Building Bazley's bound for ¹A₁′, ³A₂″ and ³E′ in LiH₅⁶⁺ (centred trigonal bipyramid, R = 1.5 bohr)

Two electrons move in the continuum around fixed nuclei: H(1) and H(2) are the poles of a trigonal bipyramid and H(3), H(4) and H(5) its equator, all at a distance R from Li at its centre, where R = 1.5. In atomic units Ĥ = h₁ + h₂ + 1/r₁₂, with h = −∇²/2 − 3/r_Li − 1/r_H(1) − 1/r_H(2) − 1/r_H(3) − 1/r_H(4) − 1/r_H(5). Energies omit the nuclear repulsion, 5·3/1.5 + 6·1/2.1213 + 3·1/2.5981 + 1/3 ≈ 14.316. The point group is D3h, with Li at (0, 0, 0), H(1) at (0, 0, 1.50) and H(3) at (1.50, 0, 0) and the others placed by symmetry. In each of the sectors ¹A₁′ (totally symmetric), ³A₂″ (transforming like z) and ³E′ (transforming like x), the levels are E₀ ≤ E₁ ≤ …, with each multiplet counted once. Which configurations carry the lower bound on E₀?

Bounds are rounded outwards (lower ones down, upper ones up). Gaps and percentages come from the printed numbers.

The states of h below −1.61 are counted by the eigenvalues above 1 of its Birman–Schwinger kernel. Expanding that in 1710 Sturmians, with a bound on the rest, shows that eigenvalue number 27 is at most 0.975, so there are only 26: 6×a₁′ + 3×a₂″ + 5×e′ + 3×e″ + a₂′. Gaussian orbitals |i⟩ approximate those, and a₂″ + 2×e′ + 3×a₁′ + e″ more, marked °, allow for correlation. Bounds on their residuals prove h ≥ Σ eᵢ|i⟩⟨i| − 1.61(1 − P), where P projects on all 36. These are the main ones used below, with their radius about the centre of charge, their mean inverse distance from each kind of centre (which shows where they sit) and their e:

orbital | √⟨r²⟩ | ⟨1/r_Li⟩ | ⟨1/r_H(1)⟩ | ⟨1/r_H(3)⟩ | e
1a₁′ | 0.576 | 3.00 | 0.67 | 0.67 | −7.838
1a₂″ | 1.37 | 0.92 | 0.87 | 0.55 | −4.328
1e′ | 1.37 | 0.92 | 0.55 | 0.74 | −4.234
2a₁′ | 1.58 | 1.07 | 0.67 | 0.63 | −4.066
3a₁′ | 1.8 | 0.65 | 0.81 | 0.61 | −3.281
2e′ | 1.8 | 0.66 | 0.47 | 0.65 | −2.892
1e″ | 1.9 | 0.61 | 0.56 | 0.51 | −2.752
2a₂″ | 2.4 | 0.66 | 0.59 | 0.42 | −2.455
3e′ | 2.5 | 0.60 | 0.41 | 0.47 | −2.375
4a₁′ | 2.8 | 0.61 | 0.41 | 0.40 | −2.225
3a₂″ | 2.4 | 0.48 | 0.60 | 0.44 | −2.086
4a₂″° | 1.9 | 1.17 | 0.91 | 0.50 | −1.366
6e′° | 1.8 | 1.28 | 0.53 | 0.67 | −1.294
7a₁′° | 2.1 | 2.14 | 0.60 | 0.60 | −1.049
8a₁′° | 2.0 | 1.18 | 0.58 | 0.88 | −0.871
9a₁′° | 2.5 | 0.76 | 0.94 | 0.48 | −0.727

Without repulsion a configuration has its bare energy, the sum of its e. A state with an electron outside P is only known to lie above −7.838 − 1.61 = −9.448, a ceiling on every bound from these orbitals. Bazley's projection restores part of the repulsion: by Cauchy–Schwarz, 1/r₁₂ is at least the operator that is (Q r₁₂ Q)⁻¹ on a set Q of configurations and 0 elsewhere, so that replacement lowers every level. A bound is set either by an eigenvalue of the matrix inside Q or by something left outside. Q starts from the lowest configuration. Each later step adds the lowest one outside if that holds the bound down, and otherwise the one that gains most at that step. The first few give a certificate: with their bare energies D on a diagonal and a rounded matrix M ≥ Q r₁₂ Q, completing squares in D + M⁻¹ − x leaves as many negative ones as there are eigenvalues below x. That is done with the exact M⁻¹ and shown rounded, without terms under 0.0005, and rounding M and x can leave it a little below the table's row for the same configurations. The conclusions use each table's last row, and not these short certificates.

¹A₁′ has 9·10/2 (a₁′⊗a₁′) + 4·5/2 (a₂″⊗a₂″) + 7·8/2 (e′⊗e′) + 4·5/2 (e″⊗e″) + 1·2/2 (a₂′⊗a₂′) = 94 configurations. From above, 128 correlated Gaussians give −13.9437, which leaves 1.7323 to recover from bare (1a₁′)².

added to Q | its bare energy | bound set by | E₀ ≥ | recovered
(1a₁′)² | −7.838 − 7.838 = −15.676 | Q's matrix | −14.302 | 79.3%
1a₁′ 2a₁′ | −7.838 − 4.066 = −11.904 | Q's matrix | −14.236 | 83.1%
1a₁′ 7a₁′° | −7.838 − 1.049 = −8.887 | Q's matrix | −14.220 | 84.1%
1a₁′ 4a₁′ | −7.838 − 2.225 = −10.063 | Q's matrix | −14.190 | 85.8%
1a₁′ 8a₁′° | −7.838 − 0.871 = −8.709 | Q's matrix | −14.171 | 86.9%
1a₁′ 9a₁′° | −7.838 − 0.727 = −8.565 | Q's matrix | −14.165 | 87.2%
1e′ 6e′° | −4.234 − 1.294 = −5.528 | Q's matrix | −14.160 | 87.5%
all 94 |  | Q's matrix | −14.090 | 91.6%

For the first three, with x = −14.222:

rows of M | rows of M⁻¹, to four decimals | diagonal of D + M⁻¹ − x
0.728  −0.256  −0.092 | 1.4797  0.2614  0.1120 | 0.0257
−0.256  1.546  −0.226 | 0.2614  0.7055  0.1053 | 3.0235
−0.092  −0.226  1.743 | 0.1120  0.1053  0.5933 | 5.9283

The quadratic form is about 5.928(v₃ + 0.019v₁ + 0.018v₂)² + 3.022(v₂ + 0.086v₁)² + 0.0013v₁². Outside Q nothing is below 1a₁′ 3a₁′ at −11.119, so E₀ ≥ −14.222, against the table's −14.220.

³A₂″ has 9·4 (a₁′⊗a₂″) + 7·4 (e′⊗e″) = 64 configurations. From above, 128 correlated Gaussians give −11.3909, which leaves 0.7751 to recover from bare 1a₁′ 1a₂″.

added to Q | its bare energy | bound set by | E₀ ≥ | recovered
1a₁′ 1a₂″ | −7.838 − 4.328 = −12.166 | Q's matrix | −11.477 | 88.9%
1a₁′ 2a₂″ | −7.838 − 2.455 = −10.293 | Q's matrix | −11.455 | 91.7%
1a₂″ 2a₁′ | −4.328 − 4.066 = −8.394 | Q's matrix | −11.445 | 93.0%
1a₁′ 4a₂″° | −7.838 − 1.366 = −9.204 | Q's matrix | −11.438 | 93.9%
2a₁′ 2a₂″ | −4.066 − 2.455 = −6.521 | Q's matrix | −11.434 | 94.4%
2a₁′ 4a₂″° | −4.066 − 1.366 = −5.432 | Q's matrix | −11.431 | 94.8%
1e′ 1e″ | −4.234 − 2.752 = −6.986 | Q's matrix | −11.429 | 95.1%
all 64 |  | Q's matrix | −11.414 | 97.0%

For the first three, with x = −11.446:

rows of M | rows of M⁻¹, to four decimals | diagonal of D + M⁻¹ − x
1.451  −0.370  −0.234 | 0.7317  0.1195  0.0745 | 0.0117
−0.370  2.244  0.034 | 0.1195  0.4653  0.0054 | 1.6183
−0.234  0.034  2.243 | 0.0745  0.0054  0.4535 | 3.5055

The quadratic form is about 3.506(v₃ + 0.021v₁ + 0.002v₂)² + 1.618(v₂ + 0.074v₁)² + 0.0013v₁². Outside Q nothing is below 1a₁′ 3a₂″ at −9.924, so E₀ ≥ −11.446, against the table's −11.445.

³E′ has 9·7 (a₁′⊗e′) + 4·4 (a₂″⊗e″) + 7·6/2 (e′⊗e′) + 7·1 (e′⊗a₂′) + 4·3/2 (e″⊗e″) = 113 configurations. From above, 128 correlated Gaussians give −11.2966, which leaves 0.7754 to recover from bare 1a₁′ 1e′.

added to Q | its bare energy | bound set by | E₀ ≥ | recovered
1a₁′ 1e′ | −7.838 − 4.234 = −12.072 | Q's matrix | −11.382 | 89.0%
1a₁′ 3e′ | −7.838 − 2.375 = −10.213 | Q's matrix | −11.363 | 91.4%
1a₁′ 6e′° | −7.838 − 1.294 = −9.132 | Q's matrix | −11.353 | 92.7%
1e′ 2a₁′ | −4.234 − 4.066 = −8.300 | Q's matrix | −11.344 | 93.9%
2a₁′ 3e′ | −4.066 − 2.375 = −6.441 | Q's matrix | −11.341 | 94.3%
2a₁′ 6e′° | −4.066 − 1.294 = −5.360 | Q's matrix | −11.338 | 94.7%
1e′ 2e′ | −4.234 − 2.892 = −7.126 | Q's matrix | −11.335 | 95.0%
all 113 |  | Q's matrix | −11.315 | 97.6%

For the first three, with x = −11.354:

rows of M | rows of M⁻¹, to four decimals | diagonal of D + M⁻¹ − x
1.450  −0.356  −0.127 | 0.7346  0.1413  0.1166 | 0.0166
−0.356  2.375  −0.636 | 0.1413  0.4994  0.2136 | 1.6404
−0.127  −0.636  1.571 | 0.1166  0.2136  0.7324 | 2.9544

The quadratic form is about 2.954(v₃ + 0.039v₁ + 0.072v₂)² + 1.625(v₂ + 0.082v₁)² + 0.0011v₁². Outside Q nothing is below 1a₁′ 2e′ at −10.730, so E₀ ≥ −11.354, against the table's −11.353.

Taking out of the full Q every configuration with an orbital of one symmetry lowers the bounds by:

orbitals | ¹A₁′ | ³A₂″ | ³E′
a₁′ | 1.586 (to bare (1a₁′)²) | 0.752 (to bare 1a₁′ 1a₂″) | 0.757 (to bare 1a₁′ 1e′)
e′ | 0.036 | 0.007 | 0.757 (to bare 1a₁′ 1e′)
a₂″ | 0.017 | 0.752 (to bare 1a₁′ 1a₂″) | 0.004
e″ | 0.002 | 0.007 | 0.004
a₂′ | under 0.001 | unused | under 0.001

The full bounds took 54 s. In the vector that attains each (uncertified), the slack comes from the projected repulsion and from replacing h by e. Those two parts reach from the unrounded bound up to that vector's own true energy, and so need not add up to the gap to the Gaussians' upper bound. That gap is also given relative to the ionization energy (the ion's ground energy, from a separate trial function, less this level's upper bound: −7.834 + 13.943 = 6.109 for ¹A₁′, −7.834 + 11.390 = 3.556 for ³A₂″, −7.834 + 11.296 = 3.462 for ³E′).

sector | leading weights | true − projected repulsion | ⟨h₁ + h₂⟩ − bare | gap
¹A₁′ | (1a₁′)² 0.982, 1a₁′ 2a₁′ 0.013, 1a₁′ 4a₁′ 0.0011 | 1.6596 − 1.5055 = 0.1541 | 0.0128 | 0.1463 (2.4%)
³A₂″ | 1a₁′ 1a₂″ 0.989, 1a₁′ 2a₂″ 0.0085, 1a₁′ 4a₂″° 0.00080 | 0.7480 − 0.7288 = 0.0192 | 0.0063 | 0.0231 (0.65%)
³E′ | 1a₁′ 1e′ 0.987, 1a₁′ 3e′ 0.0082, 1a₁′ 2e′ 0.0018 | 0.7430 − 0.7296 = 0.0134 | 0.0073 | 0.0184 (0.53%)